The Hartree–Fock weight in 1,2,4,5-tetrazine, from energy moments

1,2,4,5-Tetrazine, C₂H₂N₄, is the planar ring N–N–CH–N–N–CH, numbered 1 to 6 in that order. The ring atoms lie on a circle in the yz plane, with z pointing from its centre to the middle of N1–N2 and numbers increasing from +z towards +y, and outside bonds are radial. Its bonds, and their symmetric copies, are N1–N2 = 1.31, N2–C3 = 1.33 and C–H = 1.09 Å. Ĥ is the Coulomb Hamiltonian of 6 π electrons (36 more are frozen) in 6 orbitals: π₁² π₂² π₃² of Hartree–Fock (RHF) in cc-pVDZ, and the 3 virtual π combinations closest to the STO-3G space. Its rounded integrals define a finite-basis problem, not the continuum one. Energies are in mEh, with totals counted from E(RHF) = −294.611 Eh. The Fock levels are π₁ −645, π₂ −489, π₃ −436 (31% each on C3 and C6), π₄ 112, π₅ 164 (35% each on C3 and C6) and π₆ 373 (19% each on C3 and C6). Percentages are uncertified weights of orbitals on atoms and, below, of vectors in excitations i → a of the RHF determinant (only the largest are listed).

ψ is the lowest of 52 ¹Ag states (in D₂h), with energy E₀. Bound w = |⟨Φ|ψ⟩|², for the RHF determinant Φ, from its Lanczos coefficients a_k (diagonal) and b_k, which encode its energy moments, and a sharp floor under the second level. Bounds are rounded outwards. Widths are taken from the printed bounds; other table entries, intermediate steps and diagnostics use unrounded values.

As exceptions, (V/D)², the share of the variance and the share of the slack come from the printed numbers.

The second ¹Ag level (25% π₃ → π₆), rounded down, is β = 292. A verified Cholesky factorization of Ĥ − β plus a rank-one term proves that only ψ lies below it (this step needs the whole matrix, and is not timed below). So w is Φ's whole weight below 292. These are the heaviest excitations in ψ, each with the norm V and mean energy D of its part of ĤΦ, and the first-order weight (V/D)² (all uncertified):
excitation | coupling V | energy D | (V/D)² | weight in ψ
π₂ π₃ → π₄ π₅ | 114 | 790 | 0.021 | 0.032
π₂² → π₄² | 100 | 666 | 0.023 | 0.026
π₃² → π₅² | 82 | 680 | 0.015 | 0.017
π₁ π₂ → π₄ π₆ | 105 | 1267 | 0.0069 | 0.017
π₁ π₃ → π₅ π₆ | 89 | 1246 | 0.0051 | 0.013

Their V² make up 70% of the variance, b₁² = 262.82². With a₁ = 0, Cantelli's inequality gives w ≥ 292²/(292² + 262.82²) ≈ 0.552. Next, a₂ = 859.54, so the Ritz values are 429.77 ∓ √(429.77² + 262.82²) = −73.99 and 933.53. As E₀ is below the first, averaging (Ĥ − 933.53)² in Φ gives w ≤ (262.82² + 933.53²)/1007.52² ≈ 0.927 (Gauss). For the other side, the pivots of the Lanczos matrix minus β start from d₁ = −292, with d₂ = 859.54 − 292 + 262.82²/292 = 804.1. Closing the chain with a* = β + b₂²/d₂ = 292 + 433.24²/804.1 = 525.4 makes β an eigenvalue, with the levels −103.9, 292 and 1196.8 (Gauss–Radau) and the lowest eigenvector (1, −0.3952, 0.2721). No spectrum with these moments has less weight below β (Chebyshev–Markov–Stieltjes), so w ≥ 1/(1 + 0.3952² + 0.2721²) ≈ 0.812.

Repeating this for 6 steps (0.6 ms to find a_k and b_k), the lowest levels also enclose E₀ (Lehmann, Ritz). The last column uses the uncertified w = 0.8800:
k | a_k | b_k | d_k | a* | E₀ ≥ | E₀ ≤ | w ≥ | w ≤ | width/(1 − w)
1 | 0 | 263 | −292 | 55 | −236.6 | 0 | 0.552 | 1 | 3.7
2 | 860 | 433 | 804 | 525 | −103.9 | −73.9 | 0.812 | 0.927 | 0.96
3 | 1240 | 643 | 714 | 872 | −92.8 | −85.9 | 0.857 | 0.895 | 0.32
4 | 1871 | 661 | 1000 | 728 | −89.9 | −88.5 | 0.8741 | 0.8831 | 0.075
5 | 1640 | 420 | 912 | 486 | −89.17 | −89.04 | 0.8791 | 0.8803 | 0.010
6 | 1691 | 601 | 1205 | 592 | −89.093 | −89.075 | 0.87987 | 0.88004 | 0.0014

At k = 3, 61% of the slack is in the lower bound, whose spectrum puts 0.085 at 292. The true second level has 0.00040, and the heaviest excited levels have 0.048 at 449 (22% π₂ π₃ → π₄ π₅), 0.0099 at 473 (16% π₃² → π₅²) and 0.022 at 514 (29% π₁ → π₅), uncertified. Lowering β to 101 or −13 would leave w ≥ 0.779 or 0.485. Knowing E₀ = −89.08 would give Eckart's w ≥ 292/381.08 ≈ 0.766, and Gordon's w ≤ 1/(1 + (89.08/262.82)²) ≈ 0.897, and then [0.865, 0.883] at k = 2, [0.8764, 0.8804] at k = 3 and [0.87927, 0.88000] at k = 4.